Bosons with pair hopping on the edge-centred honeycomb lattice at filling 1

Each site of the infinite edge-centred honeycomb lattice (A sites at the corners of hexagons and B sites on their edges) holds any number of bosons, n = b†b. An A site (2/5 of all) has 3 neighbours, and a B site has 2 neighbours.
H = −Σ_⟨ij⟩ K_ij + Σ u_i, with K_ij = b_i†b_j + ½b_i†²b_j² + h.c. and u = 5n(n − 1).
Bound e, the lowest energy per site at mean density ⟨n⟩ = 1.

Bounds and percentage ranges are rounded outwards (lower ends down, upper ends up). Gaps and other percentages come from the printed numbers.

Anderson's bound writes H as a sum of overlapping cluster Hamiltonians h, each at least its lowest level. A chemical potential handles the density: replacing u by v = u − 4.8n shifts e by −4.8. Each h conserves N = Σ n, so small N can be diagonalized (levels at or near the minimum are rounded down, to certified floors). For the tail of large N, h is bounded by a sum of one-site floors, since K_ij ≤ κ_i + κ_j with κ = ½n + ½n².
A bond, from A to B, has h = −K₁₂ + (1/3)v₁ + ½v₂. On |0, 2⟩, |1, 1⟩, |2, 0⟩ it is [0.2, −√2, −1; −√2, −4, −√2; −1, −√2, 2/15]. For N = 0…4 the lowest levels are 0, −3.077, −4.9676, −4.933, −3.499. For whole n the floor is (7/6)n² − (113/30)n ≥ 3n − 9.8 on A and 2n² − 5.4n ≥ 3n − 8.8 on B, so h ≥ 3N − 18.6, which is at least −3.6 from N = 5 on. So e ≥ 4.8 + 1.2 × (−4.9676) ≥ −1.162.

For the star of bonds around an A site, let h be 0.89u − 2n at the centre, plus the mean of 0.93u − 0.675n − 2.25K over its 3 neighbours. For N = 0…6 the lowest levels are 0, −2.686, −3.625, −4.13, −4.1333, −2.831, −0.845. For whole n the floor is 3.325n² − 7.575n ≥ 1.5n − 5.75 on the centre and 1.175n² − 2.15n ≥ 1.5n − 2.6 on each of 3 tips, so h ≥ 1.5N − 13.55, which is at least −3.05 from N = 7 on.
For the star of bonds around a B site, let h be 0.38u − 1.39n at the centre, plus the mean of (11/150)u + (8/75)n − 0.5K over its 2 neighbours. For N = 0…6 the lowest levels are 0, −1.472, −1.594, −1.618, −1.481, −1.215, −0.812, and none is below −0.274 from there to N = 10. For whole n the floor is 1.65n² − 3.54n ≥ (1/3)n − 667/300 on the centre and (7/120)n² − 0.255n ≥ (1/3)n − 89/60 on each of 2 tips, so h ≥ (1/3)N − 5.19, which is at least −1.5234 from N = 11 on.
The stars add up to H with u replaced by u − 1.84n, so e ≥ 1.84 + 0.4 × (−4.1333) + 0.6 × (−1.618) ≥ −0.785.

Trial states bound e from above. The best Gutzwiller product of one-site states that was found has probabilities P(0), P(1), … ≈ 0.133, 0.729, 0.129, 0.009, <0.001, … with |⟨b⟩| = 0.81 on A, and 0.112, 0.792, 0.091, 0.005, <0.001, … with |⟨b⟩| = 0.72 on B. From its unrounded amplitudes, on-site energy 1.2763 and hopping −1.541 give e ≤ −0.264. Products of clusters of 2 and 1 sites, holding 1/3 of the bonds, give −0.332. Those of 4 and 2 sites, holding 7/12 of the bonds, give −0.397. A pair gas starts from n = 1 everywhere, with energy 0. Exciting a bond to (|2, 0⟩ + |0, 2⟩)/√2 costs Δ = 10, with matrix element τ = 2. Let ψ be the square root of a distribution that excites disjoint bonds with weight y² each, y = 0.18. As ψ ≥ 0 and no off-diagonal element of H is positive, other hops can be dropped, and a bond that is excited with probability w adds at most w(Δ − 2τ/y). The monomer–dimer recursion gives w ≥ 0.02873. With 1.2 bonds per site that adds at most −0.421, so e ≤ −0.421.

In the table, a cluster's bonds first have equal weights within a class, each with its share of its ends. Then each u, n and bond gets its own weight. The chemical potential is optimized for every entry. Sectors up to the listed N (lower for a row's smaller clusters) are certified one by one, on symmetric states, which hold the lowest level by Perron–Frobenius. A double star is a bond and every bond that touches it. A ball of radius 2 has the sites within two steps of one, and their bonds. An asterisk means that the tail's floor is reached, so a higher N could do better. Gaps from the reweighted bounds to −0.421 are relative to T = 0.766, the size of the retained hopping energy in the pair gas.
clusters | sites | N ≤ | states in the largest sector | e ≥ (equal) | e ≥ (reweighted) | gap | seconds
bonds | 2 | 24 | 25 | −1.162 | −1.162 | 97% | 0.1
stars | 4, 3 | 13 | 123 | −0.824 | −0.784 | 47% | 0.6
double stars | 5 | 19 | 4840 | −0.747 | −0.692* | 35% | 4
balls of radius 2 | 7, 7 | 21 | 51206 | −0.706 | −0.631* | 27% | 55

For the balls of radius 2, leaving the weights of n, of u or of the bonds unoptimized gives −0.667, −0.695 or −0.684. With all weights free, also making equivalent sites agree on every P(n) up to n = 4 gives −0.630. Thus −0.630 ≤ e ≤ −0.421, and the Gutzwiller bound is too high by 20% to 48% of T.

With the hopping scaled by s, using reweighted double stars:
s | e ≥ | Gutzwiller e ≤ | its largest |⟨b⟩|
1/4 | −0.032 | 0.000 | 0
1/2 | −0.139 | 0.000 | 0
3/4 | −0.348 (limited by the tail) | −0.009 | 0.42
5/4 | −1.176 (limited by the tail) | −0.737 | 0.92
As e is concave in s, the true hopping energy at s = 1 is at least (−1.176 + 0.421)/0.25 = −3.02 and at most (−0.421 + 0.139)/0.5 = −0.564.